Band minimum with Rashba spin–orbit coupling, in a hexagonal lattice with plane group p3m1

A spin-½ particle in the infinite plane has H = p² + 0.6 p₁σy − 0.6 p₂σx + V, where p₁ and p₂ are the components of −i∇ along ∇x and across it (on the side of ∇y), and

V = 0.2 C₁ + 0.05 C₂
C₁ = sin x − sin y − sin(x − y)
C₂ = cos(3x − 2y) + cos(3x − y) + cos(2x − 3y) + cos(2x + y) + cos(x − 3y) + cos(x + 2y)

The coordinates are the phases bᵢ·r of the cell's reciprocal basis, so ∇² = ∂x² + ∂x∂y + ∂y², with energies in units of ħ²b₁²/2m. Reciprocal vectors G = (h, j) have integer entries, and |G|² = h² + hj + j². Bound its least energy E₁ over all Bloch vectors.

Bounds are rounded outwards (lower ones down, upper ones up), and squared distances are rounded up. Percentages come from the printed numbers.

Term by term V ≥ −(0.2×3 + 0.05×6) = −0.9, and subdividing the cell proves V ≥ v = −0.67. First bound E₀, the least energy of p² + V, whose eigenfunction is positive and so fully symmetric.

function | t = p² | mean square
f₁ = 1 | 0 | 1
f₂ = cos x + cos y + cos(x − y) | 1 | 3/2
f₃ = sin x − sin y − sin(x − y) | 1 | 3/2
f₄ = cos(2x − y) + cos(x − 2y) + cos(x + y) | 3 | 3/2
f₅ = cos 2x + cos 2y + cos(2x − 2y) | 4 | 3/2
f₆ = sin 2x − sin 2y − sin(2x − 2y) | 4 | 3/2
f₇ = cos(3x − 2y) + cos(3x − y) + cos(2x − 3y) + cos(2x + y) + cos(x − 3y) + cos(x + 2y) | 7 | 3
f₈ = sin(3x − 2y) − sin(3x − y) + sin(2x − 3y) − sin(2x + y) − sin(x − 3y) + sin(x + 2y) | 7 | 3
f₉ = sin 3x − sin 3y − sin(3x − 3y) | 9 | 3/2
f₁₀ = sin(4x − 3y) − sin(4x − y) + sin(3x − 4y) − sin(3x + y) − sin(x − 4y) + sin(x + 3y) | 13 | 3

C₁f₁ = f₃
C₂f₁ = f₇
Vf₁ = 0.2 f₃ + 0.05 f₇
C₁f₃ = (3/2) f₁ − f₂ + f₄ − (1/2) f₅
C₂f₃ = f₆ + (1/2) f₈ − f₉ − (1/2) f₁₀
Vf₃ = 0.3 f₁ − 0.2 f₂ + 0.2 f₄ − 0.1 f₅ + 0.05 f₆ + 0.025 f₈ − 0.05 f₉ − 0.025 f₁₀

Orthogonal to f₁ and f₃, p² + V ≥ t + v ≥ 1 − 0.67 = 0.33. So E = −0.065 is a lower bound if the Schur complement of p² + V − E on f₁ and f₃ is nonnegative. Each other function lowers that by at most the product of its couplings over t + v − E, which leaves [[a, b], [b, c]], with
a = 0.065 − 0.0075/6.395 ≥ 0.0638
c = 1.5975 − 0.06/0.395 − 0.06/2.395 − 0.01875/3.395 − 0.001875/6.395 − 0.00375/8.395 − 0.001875/12.395 ≥ 1.4141
b = 0.3
As a > 0 and ac ≥ b², E₀ ≥ −0.065. From above, f₁ + u f₃ has energy (0.6 u + 1.5 u²)/(1 + 1.5 u²), and u = −0.19 gives E₀ ≤ −0.056. More functions give −0.0609 ≤ E₀ ≤ −0.0608.

Without V the least energy is min [p² − 0.6 |p|] = −0.09, so E₁ ≥ −0.760. Multiplying the minimizing spinor plane wave by that eigenfunction gives E₁ ≤ E₀ − 0.09 ≤ −0.150. Completing squares, H = (p₁ + 0.3σy)² + (p₂ − 0.3σx)² − 0.18 + V. A gauge field, even a matrix one, can't bring the kinetic energy below that of the spinor's modulus, so this diamagnetic inequality gives E₁ ≥ E₀ − 0.18 ≥ −0.241. Or give a share s of p² to the spin terms and the rest to V, and add the two parts' least energies. These rows include the best of s = 0.1, 0.2, …, 0.9:

s | spin part ≥ | lattice part ≥ | E₁ ≥
0.4 | −0.225 | −0.101 | −0.326
0.6 | −0.150 | −0.146 | −0.296
0.8 | −0.113 | −0.244 | −0.357

V's symmetries, with the spin turned to match, and time reversal leave 1/12 of the zone, a triangle with corners Γ = (0, 0), M = (1/2, 0) and K = (1/3, 1/3). Keep 146 spinor waves, and use H ≥ p² − 0.6 |p| − 0.67 on the rest, with |p| ≥ |G| − max |k|, in a Schur complement at energy 0.4, to get a lower matrix. Cut the domain into cells, and let μ be the lower matrix's least eigenvalue at k, which is at most the lowest band there. For any point c, μ − |k − c|² is concave in k, so its least value at the corners bounds the whole cell. With rounded entries, eight triangles give E₁ ≥ −0.172:

corners | μ there | c | squared distance to c | least difference
Γ, (1/4, 0), (1/6, 1/6) | −0.093, −0.162, −0.165 | (0.2, 0.1) | 0.070, 0.008, 0.004 | −0.170
(1/6, 1/6), (1/3, 1/12), (1/4, 1/4) | −0.165, −0.161, −0.157 | (0.23, 0.15) | 0.004, 0.009, 0.013 | −0.170
(1/4, 0), (7/24, 1/24), (1/6, 1/6) | −0.162, −0.165, −0.165 | (0.22, 0.1) | 0.008, 0.005, 0.004 | −0.170
(1/4, 0), M, (1/3, 1/12) | −0.162, −0.134, −0.161 | (0.31, 0.02) | 0.006, 0.033, 0.007 | −0.168
(1/4, 1/4), (1/3, 1/12), K | −0.157, −0.161, −0.144 | (0.33, 0.17) | 0.007, 0.008, 0.028 | −0.172
(7/24, 1/24), (1/3, 1/12), (1/6, 1/6) | −0.165, −0.161, −0.165 | (0.23, 0.11) | 0.005, 0.009, 0.004 | −0.170
(1/3, 1/12), (5/12, 1/6), K | −0.161, −0.145, −0.144 | (0.33, 0.17) | 0.008, 0.008, 0.028 | −0.172
(1/3, 1/12), M, (5/12, 1/6) | −0.161, −0.134, −0.145 | (0.34, 0.09) | 0.001, 0.020, 0.018 | −0.163

Ritz's value at about (0.183, 0.183), found by the bisection below, gives E₁ ≤ −0.165026. The slack is the distance to the best upper bound, as a share of E₀ − E₁ ≈ 0.104. Now bisect the worst cell repeatedly, each half keeping its parent's bound if that is better. Here the corner values and distances aren't rounded.

method | E₁ ≥ | slack | time
diamagnetic | −0.241 | 73% | –
sharing, s = 0.6 | −0.296 | 126% | –
one triangle | −0.204 | 37% | 31 ms
eight triangles | −0.1686 | 3.4% | 0.3 s
30 triangles | −0.16545 | 0.41% | 1.2 s
120 triangles | −0.165027 | 0.00096% | 4.9 s

So −0.165027 ≤ E₁ ≤ −0.165026. At Γ the band is at least −0.093, so the minimum isn't there. The spin terms gain between 1.15 and 1.16 times what they do without V. At other couplings:

spin–orbit terms times | E₀ − E₁ | without V | a near-best k
0.5 | [0.025, 0.026] | 0.023 | (0.09, 0.08)
1 | [0.104, 0.105] | 0.090 | (0.18, 0.18)
1.5 | [0.258, 0.259] | 0.203 | (0.33, 0.33)